Flux 0 or π in the extended Hubbard model on a chain with triangles, pentagons and five sites per cell

Spin-½ electrons move on an infinite one-dimensional lattice with sites A, B, C, D and E in each cell. Each cell's bonds, with the far end's cell offset in brackets, are of four types:
  α: A–C, A–D
  β: B–E, B–E(1)
  γ: C–D
  δ: D–E, C–E(1)
Coordination numbers are 2 for A and B, 3 for C and D, and 4 for E.

  H = Σ_bonds [−t T_ij + V n_i n_j] + Σ_sites U d_i,

with T_ij = Σ_σ (c†_iσ c_jσ + h.c.), n_i = n_i↑ + n_i↓ and d_i = n_i↑ n_i↓. Here t = 1, V = −0.5 and U = 3. In a second model t has the opposite sign on C–D, in every cell. Which has the lower ground-state energy per site e, at n = 4/5, 1, 6/5, 8/5 and 9/5 electrons per site?

Bounds are rounded outwards (lower ones down, upper ones up), and a tiny safety margin can shift even round values. Gaps come from the printed numbers.

Only the product of signs around a ring matters. The mean diagonal element of the k-th power of the matrix −t_ij sums closed walks of k steps. For k = 2 to 5 it is 2.8, −1.2, 14 and −12 in the first model, and 2.8, 1.2, 14 and 12 in the second, so rings of three sites tell them apart.

Lower bounds come from Anderson's argument. In a symmetry-averaged state equivalent terms have equal means, so one cell of H − μ Σ n_i has the same mean as any cluster operator h with the same total coefficient for each type of term. That mean is at least the lowest level of h over all particle numbers, or the sum of these if several clusters share h. The equivalent sites are C ~ D. In the second model the symmetries may change signs of c, so within a type a hopping on a reversed bond counts with a minus sign. The coefficients are optimized on the sites A0 C0 D0 E0 (I) and B0 E0 B1 E1 (II), and then on A0 B0 C0 D0 A1 C1 D1 E1, there with T_ij and S_i·S_j allowed on further pairs (S_i the spin at i), in 22 s a point. Sites are named by position, so B1 is site B of cell 1. Upper bounds are from matrix-product states of bond dimension up to 56. The gap between the two is given relative to the energy that the upper bound gains over uncorrelated sites, filled at random so as to minimize just the on-site terms.

For the first model at n = 6/5, with sites numbered from 1 as listed, the coefficients on four sites, at μ = 1.48, round to
  h on I = −0.97 T_12 − 1.03 T_13 − T_23 − 2 T_34 + 3 d_1 + 0.99 d_2 + 5.01 d_3 + 1.42 d_4 − 1.39 n_1 n_2 + 0.39 n_1 n_3 − 0.5 n_2 n_3 − n_3 n_4 − 1.48 n_1 + 0.97 n_2 − 3.93 n_3 − 0.96 n_4.
  h on II = −0.55 T_12 − 0.82 T_14 − 0.63 T_34 + 2.53 d_1 + 0.47 d_3 + 0.27 d_2 + 1.31 d_4 − 0.23 n_1 n_2 − 0.12 n_1 n_4 − 0.65 n_3 n_4 − 1.78 n_1 + 0.3 n_3 − 0.06 n_2 − 0.46 n_4.
With 0, 1, 2, … electrons the lowest levels are about 0.00, −5.37, −9.23, −10.78, −12.082, −12.087, −11.96, −11.48, −10.38 on I; 0.00, −2.31, −3.77, −4.29, −4.803, −4.808, −4.771, −4.28, −3.42 on II. The proved minima give e ≥ [−12.0872 − 4.8080 + 1.48 × 6]/5 ≥ −1.604. A separate certificate, not shown, has less rounded coefficients, and its own minima over all particle numbers give −1.603.

For the second, the coefficients on four sites, at μ = 0.82, round to
  h on I = −0.47 T_12 − 1.53 T_13 + T_23 − 2 T_34 + 3 d_1 + 0.2 d_2 + 5.8 d_3 + 0.91 d_4 − 0.75 n_1 n_2 − 0.25 n_1 n_3 − 0.5 n_2 n_3 − n_3 n_4 − 0.82 n_1 + 1.59 n_2 − 3.23 n_3 + 0.17 n_4.
  h on II = −0.41 T_12 − 0.95 T_14 − 0.64 T_34 + 2.38 d_1 + 0.62 d_3 + 0.47 d_2 + 1.62 d_4 + 0.11 n_1 n_2 − 0.5 n_1 n_4 − 0.61 n_3 n_4 − 1.03 n_1 + 0.21 n_3 − 0.6 n_2 − 0.39 n_4.
The levels are about 0.00, −4.75, −7.71, −8.591, −8.54, −8.576, −8.571, −6.86, −4.67 on I; 0.00, −1.87, −3.37, −3.98, −4.484, −4.486, −4.38, −3.72, −2.53 on II. The proved minima give e ≥ [−8.5909 − 4.4857 + 0.82 × 6]/5 ≥ −1.632. A separate certificate with less rounded coefficients gives −1.629.

The table's other lower bounds, including all those on 8 sites, come from separate certificates that are not shown. Unless stated otherwise, what follows uses the better lower bound in each row.
n | model | lower bound, 4 sites | lower bound, 8 sites | upper bound | uncorrelated sites | gap
4/5 | first | −1.709 | −1.660 | −1.503 | −0.448 | 15%
4/5 | second | −1.661 | −1.497 | −1.340 | −0.448 | 18%
1 | first | −1.766 | −1.626 | −1.462 | −0.700 | 22%
1 | second | −1.739 | −1.617 | −1.440 | −0.700 | 24%
6/5 | first | −1.603 | −1.443 | −1.289 | −0.408 | 17%
6/5 | second | −1.629 | −1.609 | −1.440 | −0.408 | 16%
8/5 | first | −0.805 | −0.736 | −0.680 | 0.008 | 8.1%
8/5 | second | −0.978 | −0.905 | −0.847 | 0.008 | 6.8%
9/5 | first | −0.320 | −0.299 | −0.275 | 0.132 | 5.9%
9/5 | second | −0.401 | −0.396 | −0.370 | 0.132 | 5.2%

The second energy minus the first lies, at
  n = 4/5: between −1.497 + 1.503 = 0.006 and −1.340 + 1.660 = 0.32, so the first model is lower.
  n = 1: between −1.617 + 1.462 = −0.155 and −1.440 + 1.626 = 0.186, so these bounds do not decide. The trial energies differ by 0.022.
  n = 6/5: between −1.609 + 1.289 = −0.32 and −1.440 + 1.443 = 0.003, so these bounds do not decide. The trial energies differ by −0.151.
  n = 8/5: between −0.905 + 0.680 = −0.225 and −0.847 + 0.736 = −0.111, so the second model is lower.
  n = 9/5: between −0.396 + 0.275 = −0.121 and −0.370 + 0.299 = −0.071, so the second model is lower.
The 4-site bounds already decide n = 8/5 and 9/5. By continuity the two energies cross between n = 4/5 and 8/5.